Casimir bounds for Fe₆Ni₆ as a polyhedron of 4 triangles, 4 pentagons and 1 hexagon

Sites 1, 6, 9, 10, 11, 12 are Fe³⁺ (s = 5/2); sites 2, 3, 4, 5, 7, 8 are Ni²⁺ (s = 1). H = Σ J Sᵢ·Sⱼ over 19 bonds (model values, cm⁻¹):
J = 40 on 4–11, 8–9
J = 30 on 1–2, 1–3, 5–6, 6–7
J = 20 on 1–12, 6–10, 9–10, 9–11, 9–12, 10–11, 11–12
J = 12 on 2–3, 2–8, 3–4, 4–5, 5–7, 7–8
Bound E₀, the lowest of its 3.4×10⁷ energies, by splitting H into solvable pieces.

Bounds, including those in the coupled state's steps, are rounded outwards (lower ones down, upper ones up). Gaps, the slack and its shares come from the printed numbers.

If H is a sum of pieces, E₀ is at least the sum of their lowest eigenvalues. S(A) sums the spins on the sites A, so S(A)² = Σ s(s+1) + 2Σ Sᵢ·Sⱼ. Two such spins of sizes a and b, coupled to c (written a ⊗ b → c), have S(A)·S(B) = [c(c+1) − a(a+1) − b(b+1)]/2. Images are under the 4 symmetries generated by (2 3)(4 8)(5 7)(9 11) and (1 6)(2 5)(3 7)(4 8)(9 11)(10 12).

Minimizing each bond, E₀ ≥ −4×30×1×(5/2 + 1) − 7×20×(5/2)×(5/2 + 1) − 6×12×1×(1 + 1) − 2×40×1×(5/2 + 1) = −2069. That would need S₉·S(8,10,11,12) = −3.5 − 3×8.75 = −29.75, below its minimum −23.75.

A star is a site with some of its neighbours. A linear program shares the couplings among stars:
  10 S₉·S(8,10,11,12) ≥ −10×(5/2)×(17/2 + 1) = −237.5; likewise S₁₁·S(4,9,10,12)
  20 S₁·S(2,3,12) ≥ −20×(5/2)×(9/2 + 1) = −275; likewise S₆·S(5,7,10)
  12 S₄·S(3,5,11) ≥ −12×1×(9/2 + 1) = −66; likewise S₈·S(2,7,9)
  10 S₉·S(8,10,12) ≥ −10×(5/2)×(6 + 1) = −175; likewise S₁₁·S(4,10,12)
  4 S₁·S(2,3) ≥ −4×2×(5/2 + 1) = −28; likewise S₆·S(5,7)
  6 S₂·S(1,3) ≥ −6×1×(7/2 + 1) = −27; likewise S₃·S(1,2), S₅·S(6,7) and S₇·S(5,6)
  8 S₄·S₁₁ ≥ −8×1×(5/2 + 1) = −28; likewise S₈·S₉
Pairs in several pieces get their full J: 20 + 6 + 4 = 30 on 1–2; 2×6 = 12 on 2–3; 12 + 2×10 + 8 = 40 on 4–11; 2×10 = 20 on 9–10, 9–11 (and pairs equivalent by symmetry). So E₀ ≥ −2×237.5 − 2×275 − 2×66 − 2×175 − 2×28 − 4×27 − 2×28 = −1727. No weights do better: ⟨Sᵢ·Sⱼ⟩ = −3.5 on 1–2, 1–3, 4–11, 5–6, 6–7, 8–9; −6.75 on 1–12, 6–10; −1 on 2–3, 2–8, 3–4, 4–5, 5–7, 7–8; −7 on 9–10, 9–12, 10–11, 11–12; −6.25 on 9–11 obeys all such inequalities at this energy. But it makes S(9,10,11)² = 26.25 + 2×(−2×7 − 6.25) = −14.25, below its minimum 0.75.

Adding triangles:
  18 S₁·S(2,3,12) ≥ −18×(5/2)×(9/2 + 1) = −247.5; likewise S₆·S(5,7,10)
  12 S₄·S(3,5,11) ≥ −12×1×(9/2 + 1) = −66; likewise S₈·S(2,7,9)
  8 S₉·S(8,10,12) ≥ −8×(5/2)×(6 + 1) = −140; likewise S₁₁·S(4,10,12)
  2 S₁₀·S(6,9,11) ≥ −2×(5/2)×(15/2 + 1) = −42.5; likewise S₁₂·S(1,9,11)
  6 S(1,2,3)² ≥ 6×(1/2)×(3/2) = 4.5; likewise S(5,6,7)²
  5 S(9,10,11)² ≥ 5×(1/2)×(3/2) = 3.75; likewise S(9,11,12)²
  20 S₄·S₁₁ ≥ −20×1×(5/2 + 1) = −70; likewise S₈·S₉
Pairs in several pieces get their full J: 18 + 12 = 30 on 1–2; 18 + 2 = 20 on 1–12; 20 + 12 + 8 = 40 on 4–11; 10 + 8 + 2 = 20 on 9–10; 2×10 = 20 on 9–11 (and pairs equivalent by symmetry). Subtract the squares' s(s+1) terms, 42×8.75 + 24×2 = 415.5. So E₀ ≥ −2×247.5 − 2×66 − 2×140 − 2×42.5 + 2×4.5 + 2×3.75 − 2×70 − 415.5 = −1531. Bicliques such as S(9,11)·S(10,12) gain nothing.

S(A)², S(B)² and S(A)·S(B) commute, so mixed pieces are solvable too, bonded or not:
  7.4 S₁·S(2,3,12) ≥ −7.4×(5/2)×(9/2 + 1) = −101.75; likewise S₆·S(5,7,10)
  −6 S(1,2)·S(8,9) + 2.3 S(1,2)² + 7 S(8,9)² is least at 3/2 ⊗ 3/2 → 3: −6×2.25 + 2.3×3.75 + 7×3.75 = 21.375 [4 images]
  6 S(1,9)·S(2,8) + 0.6 S(1,9)² + 9 S(2,8)² is least at 5 ⊗ 2 → 3: 6×(−12) + 0.6×30 + 9×6 = 0 [4 images]
  7.4 S(9,11)·S(10,12) + 5.2 S(9,11)² is least at 4 ⊗ 5 → 1: 7.4×(−24) + 5.2×20 = −73.6
  12.6 S₁₀·S(6,9,11) + 2.4 S(6,9,11)² is least at 5/2 ⊗ 13/2 → 4: 12.6×(−18.75) + 2.4×48.75 = −119.25 [2 images]
  6 S(1,2,3)² ≥ 6×(1/2)×(3/2) = 4.5; likewise S(5,6,7)²
Pairs in several pieces get their full J: 12 + 7.4 + 6 + 4.6 = 30 on 1–2; 6 − 6 = 0 on 1–4, 2–9; 4.8 + 1.2 − 6 = 0 on 1–9; 12.6 + 7.4 = 20 on 1–12, 9–10; 18 − 6 = 12 on 2–8; 2×14 + 2×6 = 40 on 4–11; 10.4 + 2×4.8 = 20 on 9–11 (and pairs equivalent by symmetry). Subtract the squares' s(s+1) terms, 78.8×8.75 + 133.2×2 = 955.9. So E₀ ≥ −2×101.75 + 4×21.375 − 73.6 − 2×119.25 + 2×4.5 − 955.9 = −1377.

Any state's mean energy bounds E₀ from above. A collinear state with 2, 3, 4, 5, 7, 8, 10, 12 down frustrates 2–3, 2–8, 3–4, 4–5, 5–7, 7–8, 9–11 and gives −6×125 − 2×100 − 4×75 + 6×12 + 125 = −1053. In a coupled state Sᵢ acts as gᵢS(A) (projection theorem), with g = 1 at first. Joining A to B adds the energy K times the product S(A)·S(B), where K = Σ J gᵢgⱼ over the bonds between them:
  Align S(3,12) to 7/2: g = 2/7 for s = 1 and 5/7 for s = 5/2.
  Align S(5,7) to 2: g = 1/2, inner bonds 12×1 = 12.
  S₁ with S₂, 5/2 ⊗ 1 → 3/2: product (3.75 − 8.75 − 2)/2 = −3.5, K = 30, energy −105; g scales by (8.75 − 3.5)/3.75 = 7/5 and −2/5.
  S₄ with S₁₁, 1 ⊗ 5/2 → 3/2: product (3.75 − 2 − 8.75)/2 = −3.5, K = 40, energy −140; g scales by (2 − 3.5)/3.75 = −2/5 and 7/5.
  S(1,2) with S(3,12), 3/2 ⊗ 7/2 → 2: product (6 − 3.75 − 15.75)/2 = −6.75, K = 30×(2/7)×(7/5) + 20×(5/7)×(7/5) + 12×(−2/5)×(2/7) = 1072/35, energy −7236/35; g scales by (3.75 − 6.75)/6 = −1/2 and 3/2.
  S₈ with S₉, 1 ⊗ 5/2 → 3/2: product (3.75 − 2 − 8.75)/2 = −3.5, K = 40, energy −140; g scales by (2 − 3.5)/3.75 = −2/5 and 7/5.
  S(1,2,3,12) with S₁₀, 2 ⊗ 5/2 → 9/2: product (24.75 − 6 − 8.75)/2 = 5, K = 0, energy 0; g scales by (6 + 5)/24.75 = 4/9 and 5/9.
  S(1,2,3,10,12) with S(4,11), 9/2 ⊗ 3/2 → 3: product (12 − 24.75 − 3.75)/2 = −8.25, K = 12×(−2/5)×(4/21) + 20×(5/9)×(7/5) + 20×(10/21)×(7/5) = 8812/315, energy < −230.79; g scales by (24.75 − 8.25)/12 = 11/8 and −3/8.
  S(1,2,3,4,10,11,12) with S(8,9), 3 ⊗ 3/2 → 3/2: product (3.75 − 12 − 3.75)/2 = −6, K = 12×(−2/5)×(11/90) + 20×(55/72)×(7/5) + 20×(−21/40)×(7/5) + 20×(55/84)×(7/5) = 5498/225, energy −10996/75; g scales by (12 − 6)/3.75 = 8/5 and −3/5.
  S(1,2,3,4,8…12) with S(5,7), 3/2 ⊗ 2 → 7/2: product (15.75 − 3.75 − 6)/2 = 3, K = 2×12×(6/25)×(1/2) = 2.88, energy 8.64; g scales by (3.75 + 3)/15.75 = 3/7 and 4/7.
  S(1…5,7…12) with S₆, 7/2 ⊗ 5/2 → 1: product (2 − 15.75 − 8.75)/2 = −11.25, K = 2×30×(2/7) + 20×(11/21) = 580/21, energy −2175/7.
So E₀ ≤ 12 − 105 − 2×140 − 7236/35 − 230.79 − 10996/75 + 8.64 − 2175/7 < −1259.2, with S = 1.

method | certified E₀ | relative gap to −1303.7
19 bonds | ≥ −2069.0 | 59%
+ 62 stars | ≥ −1727.0 | 32%
+ 4 triangles | ≥ −1531.0 | 17%
+ 1 biclique | ≥ −1531.0 | 17%
15 pieces as above | ≥ −1377.0 | 5.6%
best mixed pieces found on pairs, ≤ 6 connected sites, stars or bicliques (0.4 s) | ≥ −1370.0 | 5.1%
SDP, ⟨O†O⟩ ≥ 0 for O linear in the spins (23 moments, <0.1 s) | ≥ −1590.0 | 22%
SDP, O quadratic (630 moments, 0.5 s) | ≥ −1310.7 | 0.54%
collinear | ≤ −1053.0 | 19%
coupled | ≤ −1259.2 | 3.4%
matrix-product state (80 multiplets kept, S = 1, 2 s) | ≤ −1303.7 | 0

Uncertified ⟨Sᵢ·Sⱼ⟩, averaged over images, in the matrix-product state (coupled state in brackets): −3.29 (−3.16) on 1–2, −6.56 (−6.32) on 1–12, 0.98 (0.89) on 2–3, 0.48 (0.41) on 2–8, −3.44 (−3.50) on 4–11, −6.16 (−5.96) on 9–10, 3.77 (4.41) on 9–11. The last split's slack, −1303.7 + 1377 = 73.3, divides among its pieces by how far their means in that state (from unrounded correlations) exceed their minima:
piece | mean | minimum | share with images
7.4 S(9,11)·S(10,12) + 5.2 S(9,11)² | −52.2 | −73.6 | 29%
−6 S(1,2)·S(8,9) + 2.3 S(1,2)² + 7 S(8,9)² | 24.84 | 21.375 | 19%
12.6 S₁₀·S(6,9,11) + 2.4 S(6,9,11)² | −113.6 | −119.25 | 15%
6 S(1,2,3)² | 9.3 | 4.5 | 13%
7.4 S₁·S(2,3,12) | −97.3 | −101.75 | 12%
6 S(1,9)·S(2,8) + 0.6 S(1,9)² + 9 S(2,8)² | 2.05 | 0 | 11%
Rounding makes the shares total 99%.